Moment hierarchy for the mixed-spin (1/2, 1) Heisenberg model on the stacked triakis triangular lattice, J = (1, 0.4, 1, −0.8)

Spins 1/2 (A sites) and 1 (B sites) sit on the infinite stacked triakis triangular lattice (identical layers directly above each other). Its 3D cell has three sites (A, B1, B2), and A(1,0,0) is A shifted by (1,0,0) cells. Each cell's twelve bonds form four symmetry classes:
class 1, J₁ = 1: A–A(1,0,0), A–A(0,1,0), A–A(1,−1,0) (in a layer, making sheets)
class 2, J₂ = 0.4: A–B1, A–B1(1,0,0), A–B1(0,1,0), A–B2, A–B2(−1,0,0), A–B2(0,−1,0) (in a layer, making sheets)
class 3, J₃ = 1: A–A(0,0,1) (between layers, making chains)
class 4, J₄ = −0.8: B1–B1(0,0,1), B2–B2(0,0,1) (between layers, making chains)
H = Σ J Sᵢ·Sⱼ counts each bond once, with ħ = 1. Bound the ground-state energy per site, e.

Bounds and proved ranges are rounded outwards (lower ends down, upper ends up). Gaps and percentages come from the printed numbers.

Let c₁, c₂, c₃, c₄ be the means of ⟨S·S⟩ over each class. Then e = c₁ + 0.8 c₂ + (1/3)c₃ − (8/15)c₄. Adding angular momenta shows −c₄ ≥ −1 on a bond, 2c₃ ≥ −1 on a two-arm star (A, A(0,0,1), A(0,0,−1)), 6c₁ + 2c₃ ≥ −5/2 on an eight-arm star and 3c₁ + 3c₂ ≥ −7/4 on a tetrahedron (A, A(−1,0,0), A(0,−1,0), B1). Multiplying by 8/15, 2/15, 1/30 and 4/15 and summing gives e ≥ −1.2167.

Any state bounds e from above. These repeat a unit along the given cell vectors, perhaps with commuting or disjoint gates on top, so that interval arithmetic can evaluate them on the infinite lattice.
optimized unit | repeated by | e ≤
15 unentangled spins | (1,0,1) (1,−1,−1) (0,2,−1) | −0.7896
six spins with 24 commuting gates exp(−iθSᶻSᶻ), one a bond, in local axes | (1,0,0) (0,1,1) (0,1,−1) | −0.8379
one 12-site and three 4-site clusters | (1,0,2) (1,0,−2) (1,−2,0) | −0.8080
one 12-site and three 4-site clusters joined by two 4-site and five 2-site gates | (1,0,2) (1,0,−2) (1,−2,0) | −0.8209

The matrix ⟨P†Q⟩ over any list of operators is positive semidefinite in every state. A ground state averaged over symmetries keeps its energy, so entries can be equated under translations and 24 point operations, and many vanish or coincide by spin symmetries and time reversal. Optimizing over the remaining entries, or moments, is a semidefinite program, whose dual certificate is verified in interval arithmetic. Lists are centred on A and B1, with 1 included, and reach is the sum of an operator's sites' distances from the centre, in bonds. For example, with A, A(1,0,0), B1 as sites 0 to 2, the matrix's real part, summed over components, includes
P \ Q | S₀ | S₁ | S₂ | iS₀×S₁ | iS₀×S₂
S₀ | 3/4 | c₁ | c₂ | −c₁ | −c₂
S₁ | c₁ | 3/4 | ⟨S₁·S₂⟩ | c₁ | 0
S₂ | c₂ | ⟨S₁·S₂⟩ | 2 | 0 | c₂
iS₀×S₁ | −c₁ | c₁ | 0 | 3/8 − (1/2)c₁ | (1/2)⟨S₁·S₂⟩
iS₀×S₂ | −c₂ | 0 | c₂ | (1/2)⟨S₁·S₂⟩ | 1 − (1/2)c₂

rung | operators added (how many at each centre) | moments | e ≥ | relative gap to −0.8379 | uncertified c₁, c₂, c₃, c₄ | seconds
1 | Sᵢ to reach 1 (15+6) | 15 | −1.8394 | 120% | −0.27, −0.37, −0.61, 2.00 | <0.1
2 | Sᵢ to reach 2 (71+35) | 68 | −1.8394 | 120% | −0.27, −0.37, −0.61, 2.00 | <0.1
3 | Sᵢ·Sⱼ on bonds to reach 2 (32+8) | 100 | −1.6160 | 93% | −0.16, −0.33, −0.38, 2.00 | 0.1
4 | Sᵢ×Sⱼ on bonds to reach 2 (32+8) | 148 | −0.9536 | 14% | −0.12, −0.28, −0.26, 0.99 | 0.2
5 | rank-2 SᵢSⱼ on bonds to reach 2 (32+8) | 148 | −0.9536 | 14% | −0.12, −0.28, −0.26, 0.99 | 0.2
6 | products of spins two steps apart to reach 2 (387+108) | 1277 | −0.9243 | 10% | −0.12, −0.24, −0.26, 0.99 | 4
7 | Sᵢ to reach 3 (205+124); Sᵢ·Sⱼ on bonds to reach 4 (202+85); Sᵢ×Sⱼ on bonds to reach 3 (124+49); rank-2 SᵢSⱼ on bonds to reach 4 (202+85) | 4422 | −0.9080 | 8.4% | −0.11, −0.23, −0.25, 0.99 | 55
Rank 2 is the symmetric traceless part of the tensor product, and pairs two steps apart get all three products. The levels of a bond require −c₄ ≥ −1, but rungs 1, 2 and 3 have −2.00, −2.00 and −2.00. Rung 4 has −0.99.

Starting from rung 6's −0.9243, each group of operators is either dropped or extended by one shell, and the extensions' gains were used to choose rung 7:
operators | e ≥ if dropped | next reach (how many) | moments | e ≥ if extended
Sᵢ | −1.1268 | 3 (205+124) | 1392 | −0.9110
Sᵢ·Sⱼ on bonds | −1.1261 | 3 (124+49) | 1805 | −0.9243
Sᵢ×Sⱼ on bonds | −1.1594 | 3 (124+49) | 2284 | −0.9143
rank-2 SᵢSⱼ on bonds | −0.9243 | 3 (124+49) | 2788 | −0.9243
products of spins two steps apart | −0.9536 | not run | – | –
Dropping Sᵢ×Sⱼ on bonds costs most, 0.2351 or 272% of that rung's gap. Of the extensions that were run, that of Sᵢ gains most, 0.0133 or 15% of that rung's gap.

Rung 7 raises the −1.2167 worked out above to −0.9080, with a separate certificate that isn't printed. So −0.9080 ≤ e ≤ −0.8379, which is 0.0483 to 0.1184 below the unentangled state's −0.7896. Minimizing and maximizing a mean under rung 6 and e ≤ −0.8379 bounds it too.
symmetry-averaged mean | rung 7, uncertified | best trial state | proved range
c₁ | −0.111 | −0.065 | −0.206 to 0.064
c₂ | −0.235 | −0.217 | −0.470 to −0.011
c₃ | −0.249 | −0.224 | not run
c₄ | 0.986 | 0.984 | ≥ 0.797
S·S on A–B1(0,0,1) (2 steps) | −0.168 | not run | −0.380 to 0.040
S·S on A–B1(1,1,0) (2 steps) | −0.142 | not run | −0.394 to 0.379
S·S on A–B1(1,1,1) (3 steps) | −0.168 | not run | −0.474 to 0.389
S·S on A–B1(0,0,2) (3 steps) | −0.167 | not run | not run

At other values of J₃, rung 6 and a state with commuting gates, its repeating unit and angles chosen afresh for each row, give these bounds, beside the rung's uncertified means:
J₃ | e ≥ | e ≤ | relative gap | c₁ | c₂ | c₃ | c₄ | S·S on A–B1(0,0,1)
0.25 | −0.8824 | −0.8210 | 7.5% | −0.11 | −0.31 | −0.04 | 0.99 | −0.24
0.5 | −0.8903 | −0.8269 | 7.7% | −0.12 | −0.28 | −0.14 | 0.99 | −0.21
0.75 | −0.9049 | −0.8352 | 8.3% | −0.12 | −0.26 | −0.21 | 0.99 | −0.19
1.25 | −0.9472 | −0.8578 | 10% | −0.12 | −0.22 | −0.29 | 0.99 | −0.16
1.5 | −0.9728 | −0.8799 | 11% | −0.12 | −0.21 | −0.32 | 0.99 | −0.14
2 | −1.0301 | −0.9292 | 11% | −0.12 | −0.18 | −0.36 | 0.99 | −0.12